The spin of six strongly repelling electrons on a seven-site cluster with 14 bonds

The seven sites have one orbital each, and the 14 bonds are 1–2–…–7, 1–3, 1–4, 1–5, 1–7, 2–4, 2–5, 2–7 and 3–7. The Hamiltonian is H = −t Σ hᵢⱼ + U Σ nᵢ↑nᵢ↓, where hᵢⱼ = Σσ (c†ᵢσ cⱼσ + h.c.) hops along a bond. Here t = 1, so energies are in units of t.

This finite Hubbard model holds six electrons, and E(S) is its lowest energy with total spin S. Which spin does the ground state have at large U, and from which U on can that be proved?

Each U that suffices for the proof is rounded up, as are bounds marked ≤. Ratios come from the printed numbers.

The one-electron levels are −4.2293, −0.7871, −0.6180, 0.8210, 1, 1.6180 and 2.1954. The fully polarized state fills the lowest six, for an energy of −2.1954 at any U. There is one hole, and the product of the matrix elements −t is negative around the loop through sites 1, 2 and 3, so Nagaoka's sign condition fails. Let T be the hopping, P project on states with no doubly occupied site, and Q = 1 − P. At U = ∞ only PTP is left.

S | multiplets in P | in Q | lowest of T | lowest of PTP
0 | 35 | 455 | −11.2688 | −2.86753
1 | 63 | 525 | −9.8298 | −2.87775
2 | 35 | 105 | −8.0427 | −2.71170
3 | 7 | 0 | −2.1954 | −2.19541

The triplet wins at U = ∞, and since that state feels no repulsion, its energy E* ≈ −2.87775 is an upper bound at every U. For another spin, let γ be the height of PTP above E*, and κ the depth of T below E*, so that Q(H − E*)Q ≥ U − κ. With B = QTP, the Schur complement shows that this spin lies above E* once U > κ + ‖B(PTP − E*)⁻¹B†‖, and more crudely once U > κ + ‖B‖²/γ. For S = 0 the crude value is about 8.3911 + 27.71/0.01022. Keeping all of QHQ gives the exact U at which the spin passes E*. Each value is rounded up and verified (0.1 s in all), and covers every larger U. S = 3 has no states in Q, and stays above E*.

S | κ | γ | ‖B‖² | U that suffices: crude | with the resolvent | with all of QHQ
0 | 8.3911 | 0.01022 | 27.71 | 2720 | 1991 | 1982
2 | 5.1650 | 0.16605 | 17.38 | 110 | 99.3 | 93.4

So the ground state is a triplet for every U ≥ 1982. The crude test asks for 1.37 times that, and the resolvent for 1.00 times. The triplet's own energy is lower at finite U, and an upper bound found at one U holds for all smaller U. Using it in place of E* extends the proof a step at a time.

from U | E(1) ≤ | first other spin to reach it | proved down to U
1982 | −2.8883 | 0 | 975
975 | −2.8993 | 0 | 637
637 | −2.9108 | 0 | 468
468 | −2.9227 | 0 | 367
367 | −2.9351 | 0 | 300
300 | −2.9479 | 0 | 252
252 | −2.9613 | 0 | 216
216 | −2.9752 | 0 | 188

Together these prove S = 1 for all U ≥ 188, where we stop. Uncertified values of E(S) − E*, for the spins that depend on U, are:

U | S = 0 | S = 1 | S = 2
10 | −1.950 | −1.887 | −1.315
20 | −0.986 | −1.017 | −0.599
50 | −0.389 | −0.419 | −0.143
100 | −0.191 | −0.210 | 0.011
200 | −0.091 | −0.105 | 0.088
500 | −0.030 | −0.042 | 0.135
1000 | −0.010 | −0.021 | 0.151

Other electron numbers N < 7 go the same way.

N | E* | other S | κ | γ | ‖B‖² | U with the resolvent | with all of QHQ
2 | −6.8818 (S = 0) | 1 | −1.8654 | 1.8654 | 0.00 | 0 | 0
3 | −7.1366 (S = 1/2) | 3/2 | −1.5022 | 1.5022 | 0.00 | 0 | 0
4 | −6.7604 (S = 1) | 0 | 3.2724 | 0.5025 | 24.31 | 44.7 | 36.9
4 | the same | 2 | −1.9470 | 1.9470 | 0.00 | 0 | 0
5 | −5.1182 (S = 1/2) | 3/2 | 3.9245 | 0.0688 | 19.53 | 278 | 272
5 | the same | 5/2 | −1.3048 | 1.3048 | 0.00 | 0 | 0